Casimir bounds for spins 1/2 on a 10-site fragment of the face-centred cubic lattice

All 10 sites have spin s = 1/2. H = Σ J Sᵢ·Sⱼ over 24 bonds:
J = 1 on 1–2, 1–3, 1–5, 1–6, 1–7, 2–4, 2–5, 2–7, 2–8, 3–4, 3–6, 3–7, 4–7, 4–8, 5–7, 5–9, 5–10, 6–7, 6–9, 7–8, 7–9, 7–10, 8–10, 9–10
Bound E₀, the lowest of its 1024 energies, by splitting H into solvable pieces.

Bounds are rounded outwards (lower ones down, upper ones up). Gaps, the slack and its shares come from the printed numbers.

If H is a sum of pieces, E₀ is at least the sum of their lowest eigenvalues. S(A) sums the spins on the sites A, so S(A)² = Σ s(s+1) + 2Σ Sᵢ·Sⱼ. Two such spins of sizes a and b, coupled to c (written a ⊗ b → c), have S(A)·S(B) = [c(c+1) − a(a+1) − b(b+1)]/2. Images are under the 6 symmetries generated by (1 2)(3 4)(6 8)(9 10) and (2 5)(3 6)(4 9)(8 10).

Minimizing each bond, E₀ ≥ −24×(1/2)×(1/2 + 1) = −18. That would need S₇·S(1…6,8,9,10) = −9×0.75 = −6.75, below its minimum −2.75.

A star is a site with some of its neighbours. A linear program shares the couplings among stars:
  0.5 S₇·S(1…6,8,9,10) ≥ −0.5×(1/2)×(9/2 + 1) = −1.375
  0.5 S₁·S(2,3,5,6,7) ≥ −0.5×(1/2)×(5/2 + 1) = −0.875; likewise S₂·S(1,4,5,7,8) and S₅·S(1,2,7,9,10)
  0.5 S₃·S(1,4,6,7) ≥ −0.5×(1/2)×(2 + 1) = −0.75 [6 images]
Pairs in several pieces get their full J: 2×0.5 = 1 on 1–2, 1–3, 1–7, 3–4, 3–6, 3–7 (and pairs equivalent by symmetry). So E₀ ≥ −1.375 − 3×0.875 − 6×0.75 = −8.5. No weights do better: ⟨Sᵢ·Sⱼ⟩ = −5/12 on 1–2, 1–5, 1–7, 2–5, 2–7, 5–7; −0.25 on 1–3, 1–6, 2–4, 2–8, 3–6, 3–7, 4–7, 4–8, 5–9, 5–10, 6–7, 7–8, 7–9, 7–10, 9–10; −0.75 on 3–4, 6–9, 8–10 obeys all such inequalities at this energy. But it makes S(1,2,5,7)² = 3 + 2×(−6×5/12) = −2, below its minimum 0.

Adding triangles and tetrahedra:
  0.5 S(1,2,5,7)² ≥ 0
  0.5 S(1,3,6)² ≥ 0.5×(1/2)×(3/2) = 0.375; likewise S(2,4,8)² and S(5,9,10)²
  0.5 S(3,4,7)² ≥ 0.5×(1/2)×(3/2) = 0.375; likewise S(6,7,9)² and S(7,8,10)²
Subtract the squares' s(s+1) terms, 11×0.75 = 8.25. So E₀ ≥ 3×0.375 + 3×0.375 − 8.25 = −6. Bicliques such as S(1,7)·S(2,3,5,6) gain nothing.

S(A)², S(B)² and S(A)·S(B) commute, so mixed pieces are solvable too, bonded or not:
  (3/50) S(1,2,5)·S(3,4,6…10) + (1/100) S(1,2,5)² + (149/1000) S(3,4,6…10)² is least at 3/2 ⊗ 1/2 → 1: (3/50)×(−5/4) + (1/100)×(15/4) + (149/1000)×(3/4) = 297/4000
  (3/10) S₇·S(1…6,8,9,10) + (1/20) S(1…6,8,9,10)² is least at 1/2 ⊗ 3/2 → 1: (3/10)×(−5/4) + (1/20)×(15/4) = −3/16
  (41/125) S₁·S(2,3,5,6,7) + (53/1000) S(2,3,5,6,7)² is least at 1/2 ⊗ 3/2 → 1: (41/125)×(−5/4) + (53/1000)×(15/4) = −169/800 [3 images]
  −(13/100) S(3,6)·S(2,5,8,10) + (3/500) S(3,6)² + (59/1000) S(2,5,8,10)² is least at 1 ⊗ 1 → 2: −(13/100)×1 + (3/500)×2 + (59/1000)×2 = 0 [3 images]
  −(17/250) S(1,3)·S(8,9,10) + (17/1000) S(1,3)² + (23/1000) S(8,9,10)² is least at 1 ⊗ 1/2 → 3/2: −(17/250)×(1/2) + (17/1000)×2 + (23/1000)×(3/4) = 69/4000 [6 images]
  (49/250) S₃·S(1,4,6,7) + (1/40) S(1,4,6,7)² is least at 1/2 ⊗ 1 → 1/2: (49/250)×(−1) + (1/40)×2 = −73/500 [6 images]
  −(57/250) S₃·S(2,8) + (57/1000) S(2,8)² is least at 1/2 ⊗ 1 → 3/2: −(57/250)×(1/2) + (57/1000)×2 = 0 [6 images]
  −(1/125) S₁·S₄ ≥ −(1/125)×(1/2)×(1/2) = −1/500; likewise S₁·S₉, S₂·S₃, S₂·S₁₀, S₅·S₆ and S₅·S₈
  −(1/500) S₃·S₁₀ ≥ −(1/500)×(1/2)×(1/2) = −1/2000; likewise S₄·S₉ and S₆·S₈
Pairs in several pieces get their full J: 2×41/125 + 59/500 + 53/500 + 1/10 + 1/50 = 1 on 1–2; 41/125 + 49/250 + 59/500 + 57/500 + 1/10 + 3/50 + 1/20 + 17/500 = 1 on 1–3; 59/500 + 53/500 + 1/10 + 3/50 + 1/20 − 1/125 − 17/250 − 13/100 − 57/250 = 0 on 1–4; 41/125 + 3/10 + 2×53/500 + 3/50 + 2×1/20 = 1 on 1–7; 53/500 + 1/10 + 3/50 − 2×17/250 − 13/100 = 0 on 1–8; 149/500 + 2×49/250 + 59/500 + 1/10 + 2×23/500 = 1 on 3–4; 149/500 + 2×49/250 + 53/500 + 1/10 + 2×23/500 + 3/250 = 1 on 3–6; 3/10 + 149/500 + 49/250 + 53/500 + 2×1/20 = 1 on 3–7; 149/500 + 1/10 + 1/20 + 23/500 − 2×17/250 − 13/100 − 57/250 = 0 on 3–8; 149/500 + 1/10 − 1/500 − 2×17/250 − 2×13/100 = 0 on 3–10 (and pairs equivalent by symmetry). Subtract the squares' s(s+1) terms, (1241/250)×(3/4) = 3723/1000. So E₀ ≥ 297/4000 − 3/16 − 3×169/800 + 6×69/4000 − 6×73/500 − 6×1/500 − 3×1/2000 − 3723/1000 = −657/125.

Any state's mean energy bounds E₀ from above. A collinear state with 4, 5, 6, 7 down frustrates 1–2, 1–3, 2–8, 4–7, 5–7, 6–7, 8–10, 9–10 and gives −16×0.25 + 8×0.25 = −2. In a coupled state Sᵢ acts as gᵢS(A) (projection theorem), with g = 1 at first. Joining A to B adds the energy K times the product S(A)·S(B), where K = Σ J gᵢgⱼ over the bonds between them:
  Align S(1,9) to 1: g = 1/2.
  Align S(2,10) to 1: g = 1/2.
  Align S(5,7) to 1: g = 1/2, inner bonds 1×0.25 = 0.25.
  S(1,9) with S₆, 1 ⊗ 1/2 → 1/2: product (0.75 − 2 − 0.75)/2 = −1, K = 2×1×(1/2) = 1, energy −1; g scales by (2 − 1)/0.75 = 4/3 and −1/3.
  S(1,6,9) with S(5,7), 1/2 ⊗ 1 → 1/2: product (0.75 − 0.75 − 2)/2 = −1, K = 4×1×(1/2)×(2/3) + 1×(−1/3)×(1/2) = 7/6, energy −7/6; g scales by (0.75 − 1)/0.75 = −1/3 and 4/3.
  S₃ with S₄, 1/2 ⊗ 1/2 → 0: product (0 − 0.75 − 0.75)/2 = −0.75, K = 1, energy −0.75.
  S(1,5,6,7,9) with S₈, 1/2 ⊗ 1/2 → 1: product (2 − 0.75 − 0.75)/2 = 0.25, K = 1×(2/3) = 2/3, energy 1/6; g scales by 1/2 and 1/2.
  S(1,5…9) with S(2,10), 1 ⊗ 1 → 0: product (0 − 2 − 2)/2 = −2, K = 2×1×(−1/9)×(1/2) + 4×1×(1/3)×(1/2) + 2×1×(1/2)×(1/2) = 19/18, energy −19/9.
So E₀ ≤ 0.25 − 1 − 7/6 − 0.75 + 1/6 − 19/9 = −83/18, with S = 0.

method | certified E₀ | relative gap to −4.8139
24 bonds | ≥ −18.0000 | 274%
+ 646 stars | ≥ −8.5000 | 77%
+ 23 triangles and tetrahedra | ≥ −6.0000 | 25%
+ 66 bicliques | ≥ −6.0000 | 25%
35 pieces as above | ≥ −5.2560 | 9.2%
best mixed pieces found (0.2 s) | ≥ −5.2409 | 8.9%
SDP, ⟨O†O⟩ ≥ 0 for O linear in the spins (10 moments, <0.1 s) | ≥ −7.3929 | 54%
SDP, O quadratic (126 moments, 0.1 s) | ≥ −4.9792 | 3.4%
collinear | ≤ −2.0000 | 58%
coupled | ≤ −4.6111 | 4.2%
diagonalization (blocks ≤ 90, <0.1 s) | −4.8140 to −4.8139 | 0

Uncertified ⟨Sᵢ·Sⱼ⟩, averaged over images, in one of the degenerate ground states (coupled state in brackets): −0.203 (−0.185) on 1–2, −0.233 (−0.278) on 1–3, −0.173 (−0.139) on 1–7, −0.574 (−0.583) on 3–4, −0.112 (0.037) on 3–6, −0.038 (−0.056) on 3–7. The last split's slack, −4.8139 + 5.256 = 0.4421, divides among its pieces by how far their means in that state (from unrounded correlations) exceed their minima:
piece | mean | minimum | share with images
0.196 S₃·S(1,4,6,7) + 0.025 S(1,4,6,7)² | −0.126 | −0.146 | 27%
−0.13 S(3,6)·S(2,5,8,10) + 0.006 S(3,6)² + 0.059 S(2,5,8,10)² | 0.036 | 0 | 24%
−0.228 S₃·S(2,8) + 0.057 S(2,8)² | 0.0105 | 0 | 14%
0.328 S₁·S(2,3,5,6,7) + 0.053 S(2,3,5,6,7)² | −0.191 | −169/800 | 14%
−0.068 S(1,3)·S(8,9,10) + 0.017 S(1,3)² + 0.023 S(8,9,10)² | 0.0265 | 69/4000 | 13%
0.06 S(1,2,5)·S(3,4,6…10) + 0.01 S(1,2,5)² + 0.149 S(3,4,6…10)² | 0.102 | 297/4000 | 6%
−0.008 S₁·S₄ | −0.0011 | −0.002 | 1%
−0.002 S₃·S₁₀ | 0.0002 | −0.0005 | <0.5%
0.3 S₇·S(1…6,8,9,10) + 0.05 S(1…6,8,9,10)² | −0.1875 | −0.1875 | 0%
Rounding makes the shares total 99%.

Diagonalization finds S = 0 for the ground state. It puts other total spins, led by 1, above −4.3434, so at least 0.4705 higher.